Temple's bound for Be₂H₇¹⁴⁺ as a piece of the square lattice

Nuclei 1–9, of charges 1, 1, 1, 4, 1, 1, 1, 4, 1, are fixed in the xy plane at (0,2), (1,0), (1,1), (1,2), (2,2), (3,0), (3,1), (3,2) and (4,2), in units of 0.5. An electron in ℝ³, at distances r₁, …, r₉ from them, has H = −½Δ − 1/r₁ − 1/r₂ − 1/r₃ − 4/r₄ − 1/r₅ − 1/r₆ − 1/r₇ − 4/r₈ − 1/r₉ in atomic units. We enclose its ground energy E from a trial function's mean ⟨H⟩ and variance σ².

Bounds are rounded outwards (lower ones down, upper ones up), and gaps come from the printed numbers. Each basis's ⟨H⟩ and Eckart's numerator are rounded up, and ρ and Eckart's denominator down.

The point group C₂v makes the sites within {1,9}, {2,6}, {3,7} and {4,8} equivalent. The distances, which the sums use unrounded, are
site | to 1,9 | to 2,6 | to 3,7 | to 4,8 | to 5 | others' charge/distance, summed | ⟨H⟩ in its 1s orbital
1 | 2 | 1.12, 1.80 | 0.707, 1.58 | 0.5, 1.5 | 1 | 15.7 | −10.2
2 | 1.12, 1.80 | 1 | 0.5, 1.12 | 1, 1.41 | 1.12 | 13.1 | −10.1
3 | 0.707, 1.58 | 0.5, 1.12 | 1 | 0.5, 1.12 | 0.707 | 18.9 | −11.4
4 | 0.5, 1.5 | 1, 1.41 | 0.5, 1.12 | 1 | 0.5 | 13.3 | −20.9
5 | 1 (×2) | 1.12 (×2) | 0.707 (×2) | 0.5 (×2) | – | 22.6 | −12.2

The ground state has no node, so the group leaves it unchanged, and all trial functions below are invariant too. If ρ is at most the next level of that symmetry, then ⟨(H−E)(H−ρ)⟩ ≥ 0, so E ≥ ⟨H⟩ − σ²/(ρ − ⟨H⟩) once ⟨H⟩ < ρ. Birman–Schwinger with N Sturmian shells on each of the 9 sites and a bounded tail certifies these floors under the first three such levels:
N | lowest | second | third | time
2 | −30.3 | −19.6 | −18.8 | 30 ms
4 | −23.5 | −15.1 | −14.0 | 40 ms
6 | −22.5 | −14.4 | −13.3 | 80 ms
8 | −22.3 | −14.3 | −13.2 | 0.3 s
11 | −22.21 | −14.23 | −13.09 | 2.5 s
So take ρ = −14.3.

As a first trial function u, add up
e^(−15rᵢ²) for i = 1,9;
e^(−2rᵢ²) + e^(−15rᵢ²) for i = 3,7;
2e^(−2rᵢ²) + 10e^(−15rᵢ²) for i = 4,8;
2e^(−2r₅²) + 4e^(−15r₅²).
With T = −½Δ and V = T − H, normalized u has ⟨T⟩ = 5.25, ⟨V⟩ = 26.64, ‖Tu‖² = 112.2, 2⟨Tu,Vu⟩ = 457.6 and ⟨V²⟩ = 866.1. So ⟨H⟩ is in [−21.39, −21.38] and σ² = ‖Hu‖² − ⟨H⟩² ≈ 112.2 − 457.6 + 866.1 − 457.5, from unrounded integrals, is at most 63.3, which gives E ≥ −21.39 − 63.3/7.08 ≥ −30.4.

Now give each site Gaussians with exponents 0.4×2.5ʲ, j = 0–31 for s, 1–10 for p, 1–6 for d and 2–4 for f, and keep their combinations of that symmetry; the interval integrals take 41 s. Temple uses the Ritz vector, and Lehmann's bound is Temple's maximized over the basis, which grows in j or in angular momentum, whichever gives the smaller σ². The split is the percentage of σ² within 0.03 of a site, from 0.03 to 0.3, and beyond 0.3 (uncertified).
basis | size | ⟨H⟩ | σ² ≤ | split | Temple | Lehmann | its gap/(−E)
s, j≤3 | 20 | −21.49 | 63.4 | 40/53/7 | −30.4 | −25.6 | 19%
s, j≤6 | 35 | −22.08 | 43.0 | 86/13/1 | −27.7 | −24.7 | 12%
s, j≤10 | 55 | −22.101 | 9.38 | 88/8/4 | −23.31 | −23.10 | 4.5%
s, j≤15 | 80 | −22.101 | 2.01 | 44/36/20 | −22.36 | −22.33 | 1.0%
sp, j≤15 | 170 | −22.137 | 0.969 | 91/7/2 | −22.27 | −22.25 | 0.51%
sp, j≤20 | 195 | −22.1372 | 0.187 | 50/38/12 | −22.162 | −22.158 | 0.094%
spd, j≤20 | 279 | −22.1381 | 0.0896 | 98/1/1 | −22.150 | −22.150 | 0.054%
spd, j≤25 | 304 | −22.13819 | 0.0108 | 85/8/7 | −22.1396 | −22.1395 | 0.0059%
spd, j≤31 | 334 | −22.138199 | 0.00237 | 33/36/31 | −22.13851 | −22.13845 | 0.0011%
spdf, j≤31 | 388 | −22.138206 | 0.00147 | 48/29/23 | −22.13840 | −22.13837 | 0.00074%
In the last row Temple's bound is 0.00147/7.84 ≈ 0.00019 under ⟨H⟩, and beats the Sturmian floor −22.21.

Raising the top exponent from 3.6×10⁷ to 3.6×10⁹ divides σ² by 8.3 and lifts Temple's bound by 0.010, while the unrounded ⟨H⟩ moves by less than 10⁻⁹. A missing cusp costs variance in proportion to (charge × ψ)² at the site. The best ψ has |ψ| = 0.34 at {1,9}, |ψ| = 0.081 at {2,6}, |ψ| = 0.61 at {3,7}, |ψ| = 3.0 at {4,8} and |ψ| = 1.4 at {5}, which, counting every site, predicts shares of <1%, <1%, <1%, 99% and 1%; within 0.03 of the sites, the row spd, j≤20 has <1%, <1%, <1%, 99% and 1%. In the row s, j≤3, Lehmann's vector cuts Temple's error, measured from −22.138206, 2.4-fold although only 61% of it is the wanted state; 26% is the last row's second Ritz state, at −14.2.

Leaving out some of the 388 functions moves the two unrounded bounds as follows:
left out | ⟨H⟩ rises by | Lehmann falls by
j>10 | 8.1×10⁻⁵ | 0.41
exponents up to 1 | 4.2×10⁻⁵ | 0.00011
p | 0.0013 | 0.017
d | 0.00069 | 0.0068
f | 7.2×10⁻⁶ | 8.2×10⁻⁵
those on {1,9} | 0.00067 | 0.014
those on {2,6} | 3.7×10⁻⁵ | 0.00057
those on {3,7} | 0.0023 | 0.021
those on {4,8} | 0.46 | 0.85
those on {5} | 0.0051 | 0.11

With ρ = −19.6 from N = 2, Temple's last gap would be 0.00058 in place of 0.00019. Ignoring symmetry, ρ couldn't exceed the first excited level, about −20.25 (uncertified), which would widen the gap at least 4.1-fold. Lehmann's method with two levels under ρ = −13.1 gives E ≥ −22.13835. Its floor for the second level of this symmetry, with the second Ritz value, puts that level in [−14.20158, −14.20086], which is [7.93662, 7.93749] above E. By Eckart's inequality, at most (⟨H⟩ − E)/(ρ − E) ≤ 0.00015/7.83 ≤ 2.0×10⁻⁵ of the last Ritz vector's squared norm lies outside the true state. Altogether −22.13835 ≤ E ≤ −22.138206.